Bounds on the addition energy of a 12-site piece of the square lattice in the Hubbard model

The sites, with one orbital each, lie on a square grid:

 1   2
 3   4   5   6   7
     8   9  10  11
        12

The 15 nearest-neighbour bonds are 1–2, 3–4–5–6–7, 8–9–10–11, 1–3, 2–4, 4–8, 5–9, 6–10, 7–11 and 9–12. The Hamiltonian is H = −t Σ hᵢⱼ + U Σ nᵢ↑nᵢ↓, where hᵢⱼ = Σσ (c†ᵢσ cⱼσ + h.c.) hops along a bond. Here t = 1 and U = 6, so energies are in units of t.

E(N) is the lowest energy of this finite lattice model with N electrons and any spin. We bound Δ = E(12) + E(10) − 2E(11).

Bounds are rounded outwards (lower ones down, upper ones up). Differences and percentages come from the printed numbers.

The one-electron levels are ±2.794, ±2.097, ±1.451, ±0.733, ±0.393 and 0 (twice), so 11 free electrons leave an open shell, with one in the two orbitals at 0.

energy | N = 10 | N = 11 | N = 12 | second difference
free electrons | −14.936 | −14.936 | −14.936 | 0.000
least interaction energy | 0 | 0 | 0 | 0
best determinant found (upper bounds) | −6.562 | −5.649 | −4.638 | 0.098
Lanczos vector (upper bounds) | −8.124 | −6.900 | −5.501 | 0.175

The Lanczos vectors have spins 1, 1/2 and 1. To prove Δ > 0, lower bounds on E(10) and E(12) must add up to more than 2×(−6.900) = −13.800. For each N we minimize ⟨H⟩ over moments for which ⟨A†B⟩ is a positive semidefinite matrix and ⟨A†(Σnᵢ − N)⟩ = 0, averaging over the symmetry (2↔3), and verify the dual solution in interval arithmetic. For N = 11 every multiplet has a member with total Sᶻ = ½, so that is fixed too. Rung 0 draws A and B from 1, cᵢσ, nᵢ, nᵢ↑nᵢ↓, cᵢ↑cᵢ↓ and the spins Sᵢ, and each later rung adds a family, all together with adjoints, spin-rotated images and i ↔ j.

rung | added | most moments | seconds | E(10) ≥ | E(11) ≥ | E(12) ≥ | Δ ≥ | Δ ≤
0 | – | 758 | 0.5 | −14.937 | −14.937 | −14.937 | −16.074 | 16.249
1 | nᵢ↓cᵢ↑ on the 12 sites | 1092 | 0.8 | −10.456 | −9.096 | −7.113 | −3.769 | 4.567
2 | Sᶻᵢcⱼ↑ + S⁻ᵢcⱼ↓ on the 15 bonds | 2712 | 7.3 | −9.269 | −8.088 | −6.205 | −1.674 | 2.551
3 | Sᵢ×Sⱼ on the 15 bonds | 2993 | 9.7 | −9.264 | −8.033 | −6.016 | −1.480 | 2.441

No rung decides the sign of Δ, which the trial states put at 0.175. The last brackets on the three energies are 1.140, 1.133 and 0.515 wide, which makes that on Δ 3.921 wide, or 2241% of the trial states' |Δ|.

Rung 3 gives these bounds when it is told less about the sector.

rung 3 with | E(10) ≥ | E(11) ≥ | E(12) ≥ | Δ ≥ | Δ ≤
no condition on Sᶻ | −9.264 | −8.056 | −6.016 | −1.480 | 2.487
only ⟨Σnᵢ⟩ = N | −9.264 | −8.056 | −6.016 | −1.480 | 2.487

These are some of the last rung's uncertified moments, with the symmetry-averaged trial states' in brackets.

moment | N = 10 | N = 11 | N = 12
⟨n₁⟩ | 0.822 (0.914) | 0.928 (0.945) | 1.000 (1.000)
⟨n₂⟩ | 0.850 (0.947) | 0.931 (0.947) | 1.000 (1.000)
⟨n₄⟩ | 0.789 (0.768) | 0.881 (0.789) | 1.000 (1.000)
⟨n₅⟩ | 0.825 (0.765) | 0.906 (0.903) | 1.000 (1.000)
⟨n₆⟩ | 0.810 (0.784) | 0.904 (0.945) | 1.000 (1.000)
⟨n₇⟩ | 0.836 (0.799) | 0.923 (0.976) | 1.000 (1.000)
⟨n₈⟩ | 0.851 (0.835) | 0.923 (0.867) | 1.000 (1.000)
Σ⟨nᵢ↑nᵢ↓⟩ | 0.397 (0.466) | 0.515 (0.561) | 0.732 (0.693)

Around other electron numbers, rung 2 gives:

N | E(N) ≥ | E(N) ≤ | Δ ≥ | trial Δ | Δ ≤
7 | −10.704 | −10.248 | – | – | –
8 | −10.575 | −9.850 | −1.052 | 0.362 | 1.812
9 | −10.048 | −9.090 | −1.664 | 0.206 | 2.122
10 | −9.269 | −8.124 | −1.888 | 0.258 | 2.548
11 | −8.088 | −6.900 | −1.674 | 0.175 | 2.551
12 | −6.205 | −5.501 | 0.826 | 3.202 | 4.610
13 | −2.088 | −0.900 | −1.674 | 0.175 | 2.551
14 | 2.731 | 3.876 | −1.888 | 0.258 | 2.548
15 | 7.952 | 8.910 | – | – | –